Charge transfer with three strictly correlated electrons on 9 sites of a triangular lattice

A finite lattice model has three electrons, at most one per site. Along two unit vectors at 60°, the sites are A (2,0), B (2,1), C (0,2), D (1,2), E (5,0), F (6,0), G (4,1), H (5,1), J (4,2):

    A     E F
     B   G H
  C D     J

The Coulomb pair energy 60/r is rounded to w = 60, 35, 30, 23, 20, 17, 17, 15, 14, 13, 11 at squared distances r² = 1, 3, 4, 7, 9, 12, 13, 16, 19, 21, 28. For 0 ≤ x ≤ 0.55 the mean occupations are ρ = A 0.1 + x, B 0.2, C x, D 0.15, E 0.8 − x, F 0.45, G 0.55 − x, H 0.45, J 0.3. A plan is a mixture of configurations (lists of occupied sites) with these means, and V(x) is the least mean repulsion of any plan.

The pair energies are
   B  C  D  E  F  G  H  J
A 60 30 35 20 15 23 17 17
B    35 60 23 17 30 20 23
C       60 14 11 17 13 15
D          17 14 23 17 20
E             60 60 60 35
F                35 60 30
G                   60 60
H                      60

Lower bounds. For a potential u on the sites, let c be the least of repulsion minus summed u over the 84 configurations. Averaging over a plan gives V(x) ≥ c + Σ u_i ρ_i(x), a line of slope u_A + u_C − u_E − u_G. Each u below is optimal at the stated x, and a configuration that attains c is in brackets.
1. At x = 0, u = (12, 18, 0, 9, 94, 64, 95, 89, 64) has c = 103 − 201 = −98 (AEG) and Σuρ = 221.65 − 177x, so V ≥ 123.65 − 177x.
2. At x = 0.55, u = (9, 17, 0, 8, 35, 26, 17, 31, 7) has c = 64 − 44 = 20 (ACE) and Σuρ = 70.6 − 43x, so V ≥ 90.6 − 43x.
3. Lines 1 and 2 cross at x ≈ 0.25, where u = (10, 16, 0, 7, 73, 63, 73, 87, 62) has c = 97 − 170 = −73 (AEH) and Σuρ = 189.9 − 136x, so V ≥ 116.9 − 136x.
4. Lines 1 and 3 cross at x ≈ 0.16, where u = (10, 16, 0, 7, 91, 63, 91, 87, 62) has c = 97 − 188 = −91 (AEH) and Σuρ = 214.2 − 172x, so V ≥ 123.2 − 172x.
5. Lines 2 and 3 cross at x ≈ 0.28, where u = (10, 16, 0, 7, 37, 27, 40, 54, 29) has c = 60 − 64 = −4 (ACH) and Σuρ = 102 − 67x, so V ≥ 98 − 67x.
6. Lines 1 and 4 cross at x = 0.09, where u = (11, 17, 0, 8, 93, 64, 93, 88, 63) has c = 97 − 192 = −95 (AEH) and Σuρ = 218.55 − 175x, so V ≥ 123.55 − 175x.
7. Lines 3 and 5 cross at x ≈ 0.27, where u = (10, 16, 0, 7, 70, 60, 73, 87, 62) has c = 97 − 167 = −70 (AEH) and Σuρ = 186.15 − 133x, so V ≥ 116.15 − 133x.
8. Lines 2 and 5 cross at x ≈ 0.31, where u = (10, 16, 0, 7, 37, 27, 19, 33, 8) has c = 64 − 47 = 17 (ACE) and Σuρ = 74.7 − 46x, so V ≥ 91.7 − 46x.
9. Lines 4 and 6 cross at x ≈ 0.12, where u = (10, 16, 0, 7, 92, 64, 92, 88, 62) has c = 97 − 190 = −93 (AEH) and Σuρ = 216.45 − 174x, so V ≥ 123.45 − 174x.
10. Lines 2 and 8 cross at x ≈ 0.37, where u = (9, 17, 0, 8, 35, 25, 18, 31, 8) has c = 64 − 44 = 20 (ACE) and Σuρ = 71 − 44x, so V ≥ 91 − 44x.

Upper bounds. At both ends, and wherever the highest line changes, a plan attains it:
x = 0: 0.25 EFG + 0.2 BEH + 0.2 FGJ + 0.15 DEH + 0.1 AEJ + 0.1 EGH costs 0.25·155 + 0.2·103 + 0.2·125 + 0.15·94 + 0.1·72 + 0.1·180 = 123.65.
Lines 1 and 6, x = 0.1/2 = 0.05: 0.25 FGJ + 0.2 BEH + 0.2 EFG + 0.15 DEH + 0.1 AEH + 0.05 AEJ + 0.05 CEG costs 0.25·125 + 0.2·103 + 0.2·155 + 0.15·94 + 0.1·97 + 0.05·72 + 0.05·91 = 114.8.
Lines 6 and 9, x = 0.1: 0.2 BEH + 0.2 FGJ + 0.15 DEH + 0.1 AEH + 0.1 AFG + 0.1 CEG + 0.1 EFJ + 0.05 EFG costs 0.2·103 + 0.2·125 + 0.15·94 + 0.1·97 + 0.1·73 + 0.1·91 + 0.1·125 + 0.05·155 = 106.05.
Lines 9 and 4, x = 0.25/2 = 0.125: 0.2 BEH + 0.175 FGJ + 0.15 AFG + 0.15 DEH + 0.125 EFJ + 0.1 CEG + 0.075 AEH + 0.025 CEH costs 0.2·103 + 0.175·125 + 0.15·73 + 0.15·94 + 0.125·125 + 0.1·91 + 0.075·97 + 0.025·87 = 101.7.
Lines 4 and 3, x = 6.3/36 = 0.175: 0.2 BEH + 0.175 AFG + 0.15 DEH + 0.125 FGJ + 0.1 AEJ + 0.1 CEH + 0.075 CFG + 0.075 EFJ costs 0.2·103 + 0.175·73 + 0.15·94 + 0.125·125 + 0.1·72 + 0.1·87 + 0.075·63 + 0.075·125 = 93.1.
Lines 3 and 7, x = 0.75/3 = 0.25: 0.2 BEH + 0.15 AFJ + 0.15 CFG + 0.15 DEH + 0.1 AEJ + 0.1 AFG + 0.1 CEH + 0.05 FGJ costs 0.2·103 + 0.15·62 + 0.15·63 + 0.15·94 + 0.1·72 + 0.1·73 + 0.1·87 + 0.05·125 = 82.9.
Lines 7 and 5, x = 18.15/66 = 0.275: 0.2 AFJ + 0.2 BEH + 0.2 CFG + 0.15 DEH + 0.1 AEJ + 0.075 CEH + 0.05 AFG + 0.025 AGH costs 0.2·62 + 0.2·103 + 0.2·63 + 0.15·94 + 0.1·72 + 0.075·87 + 0.05·73 + 0.025·100 = 79.575.
Lines 5 and 8, x = 6.3/21 = 0.3: 0.2 AFJ + 0.2 BEH + 0.2 CFG + 0.15 DEH + 0.1 AEJ + 0.05 ACH + 0.05 AFG + 0.05 CEH costs 0.2·62 + 0.2·103 + 0.2·63 + 0.15·94 + 0.1·72 + 0.05·60 + 0.05·73 + 0.05·87 = 77.9.
Lines 8 and 10, x = 0.7/2 = 0.35: 0.25 AFJ + 0.2 BEH + 0.2 CFG + 0.15 DEH + 0.1 ACH + 0.05 ACE + 0.05 AEJ costs 0.25·62 + 0.2·103 + 0.2·63 + 0.15·94 + 0.1·60 + 0.05·64 + 0.05·72 = 75.6.
Lines 10 and 2, x = 0.4: 0.25 AFJ + 0.15 ACH + 0.15 BEH + 0.15 CFG + 0.15 DEH + 0.1 ACE + 0.05 BFJ costs 0.25·62 + 0.15·60 + 0.15·103 + 0.15·63 + 0.15·94 + 0.1·64 + 0.05·70 = 73.4.
x = 0.55: 0.3 ACH + 0.25 AFJ + 0.15 BCF + 0.15 DEH + 0.1 ACE + 0.05 BFJ costs 0.3·60 + 0.25·62 + 0.15·63 + 0.15·94 + 0.1·64 + 0.05·70 = 66.95.
Mixing neighbouring plans attains it in between, so V is exact throughout. Its greatest sag below its end-to-end chord is 15.73, and relative to that the largest gap was 21% with 2 lines, 3.9% with 3 or 4, 1.1% with 5 to 7 and 0.21% with 8 or 9.

At a kink two potentials are optimal, so their difference stops a combination of counts n from fluctuating:
x | slope | in every optimal plan
0.05 | −177 → −175 | n(CF) − n(G) = 0
0.1 | −175 → −174 | n(CFH) = 1
0.125 | −174 → −172 | n(EFGH) = 2
0.175 | −172 → −136 | n(EG) = 1
0.25 | −136 → −133 | n(EF) = 1
0.275 | −133 → −67 | n(ABCD) = 1
0.3 | −67 → −46 | n(GHJ) = 1
0.35 | −46 → −44 | 3n(BD) + 2n(CJ) + n(AG) = 3, and also n(BCDJ) = 1
0.4 | −44 → −43 | n(F) − n(GJ) = 0
For any bias b between −133 and −67, V(x) − bx is least at x = 0.275.